Five neutrons in the 0g9/2 shell with J = 0 and J = 8 pairing: bounds on the lowest I = 9/2 level

Five neutrons occupy one j = 9/2 orbit, a finite basis of 10 states, as in the simplest model of ⁷³Ni on a ⁶⁸Ni core. In MeV,
H = −n₀ − n₈,
where n_J counts the pairs of angular momentum J = 0, 2, …, 8. Bound E, the lowest of the three levels with total spin I = 9/2.

After allowing for any numerical error, bounds are rounded outwards (lower ones down, upper ones up), and the certificate's collected terms down. Gaps and percentages come from the printed numbers.

⟨H⟩ depends only on the mean n_J ≥ 0, so minimizing it under any conditions that every state obeys bounds E from below. There are 5·4/2 = 10 pairs, so E ≥ 10·(−1) = −10. Written as a sum over pairs, I² fixes X = 6 n₂ + 20 n₄ + 42 n₆ + 72 n₈ at I(I + 1) + 5·3·j(j + 1) = 99/4 + 1485/4 = 396. These sum rules still give −10.00, at n₀ = 9/2 and n₈ = 11/2.

The square of the rank-k multipole operator (k = 2, …, 9) can't be negative. Recoupled into pairs, it is G_k = 5 + 2 Σ R_k(J) n_J ≥ 0, with R_k(J) = −10{9/2 9/2 J; 9/2 9/2 k} (a 6j symbol). With v particles unpaired (the seniority), the quasi-spin Casimir gives n₀ = (5 − v)(7 − v)/20. The levels divide into 1 with v = 1, 1 with v = 3 and 1 with v = 5, so n₀ ≤ 6/5.

Of these 9 inequalities the minimum violates five. Each step imposes the violated one that raises the bound most. Only the closest runners-up are named, and bounds come from the unrounded minima.
1. G₃ = 5 − (858 n₀ + 299 n₂ − 347 n₄ − 160 n₆ + 420 n₈)/429 is −9.38 there. Imposing G₃ ≥ 0 gives E ≥ −6.29, at n₀ = 1.816, n₄ ≈ 3.72 and n₈ ≈ 4.47. In its place, n₀ ≤ 6/5 would give −6.40, G₉ (which was −4.0) would give −6.65 and G₅ (which was −6.6) would give −7.30.
2. Imposing n₀ ≤ 6/5 gives E ≥ −5.73, at n₀ = 6/5, n₂ ≈ 1.08, n₄ = 99/31 and n₈ ≈ 4.52. In its place, G₅ (which was −0.61) would give −6.10 and G₇ (which was −0.74) would give −6.13.
Now all 9 hold. For a certificate, subtract the conditions with rounded multipliers, collect terms, and give all 10 pairs the lowest coefficient:
H ≥ H − 0.1355 G₃ − 0.9109 (6/5 − n₀) + 0.01457 (X − 396)
≥ −7.5403 + 0.1819 n₀ + 0.1818 n₂ + 0.1817 n₄ + 0.5614 n₆ + 0.1816 n₈
≥ −7.5403 + 10·0.1816 ≥ −5.73.
Leaving out one group at a time, the linear program falls to −6.40 without the odd-rank G_k and to −6.10 without seniority, and can spare the even-rank G_k.

Trial states in this sector bound E from above. The one of seniority 1, with n_J ≈ 1.20, 1.00, 1.80, 2.60, 3.40, gives E ≤ −4.59. The best I = 9/2 vector in 14 determinants (20 ms), with n_J ≈ 1.13, 0.86, 2.47, 1.92, 3.62, gives E ≤ −4.75. (A state of greatest G₂ does as well, to two decimals.) The best vector's excess of 0.98 MeV over −5.73 comes from the certificate's terms (multiplier times value in the unrounded state), led by 0.3798·1.92 for n₆ (74%), 0.1355·1.30 for G₃ (18%) and 0.9109·0.0720 for (6/5 − n₀) (7%). The other 1% is rounding and smaller terms.

For O of the form a†a†a† (T1) or a†a†a (T2), the three-body terms of O†O + OO† ≥ 0 cancel, which leaves 22 matrix conditions on the n_J, of size ≤ 5. Step 2 violates twelve, above all T2 at rank 3/2. That one implies 37 n₀ + 10 n₂ + 39 n₄ + 224 n₆ − 122 n₈ ≥ 0, where step 2 has −372, and this cut alone gives −5.14. With all 22, a minimum (uncertified) has n_J ≈ 1.20, 0.94, 2.45, 1.61, 3.80.
conditions | E ≥ | gap | time
sum rules | −10.00 | 700% | <1 ms
linear program | −5.73 | 131% | <1 ms
+ T1 | −5.04 | 39% | 20 ms
+ T2 | −5.01 | 35% | 40 ms
Gaps to the upper bound are shares of the 0.75 MeV of binding below −4.00, the mean energy of all states. So −5.01 ≤ E ≤ −4.75 MeV, with the lower bound from the T2 row, whose own certificate isn't printed.

Nearby spins have these numbers of levels, two lower bounds and upper bound.
I | levels | linear program | + T1, T2 | E ≤
1/2 | 1 | −4.21 | −3.16 | −2.47
3/2 | 1 | −4.69 | −3.77 | −2.04
5/2 | 2 | −4.77 | −3.88 | −3.64
7/2 | 2 | −4.86 | −4.00 | −3.89
9/2 | 3 | −5.73 | −5.01 | −4.75
11/2 | 2 | −5.09 | −4.35 | −3.54
13/2 | 2 | −5.23 | −4.51 | −4.41
15/2 | 2 | −5.40 | −4.68 | −4.33
A further trial vector, of unrestricted spin, puts the ground state at or below −5.41. Run on all 12 possible spins, listed or not, the linear program leaves I = 9/2, 17/2, 21/2 or 25/2 for it, the least bound among the rest being −5.40 at I = 15/2. Adding T1 and T2 proves that I = 25/2, the least bound among the rest being −5.34 at I = 21/2.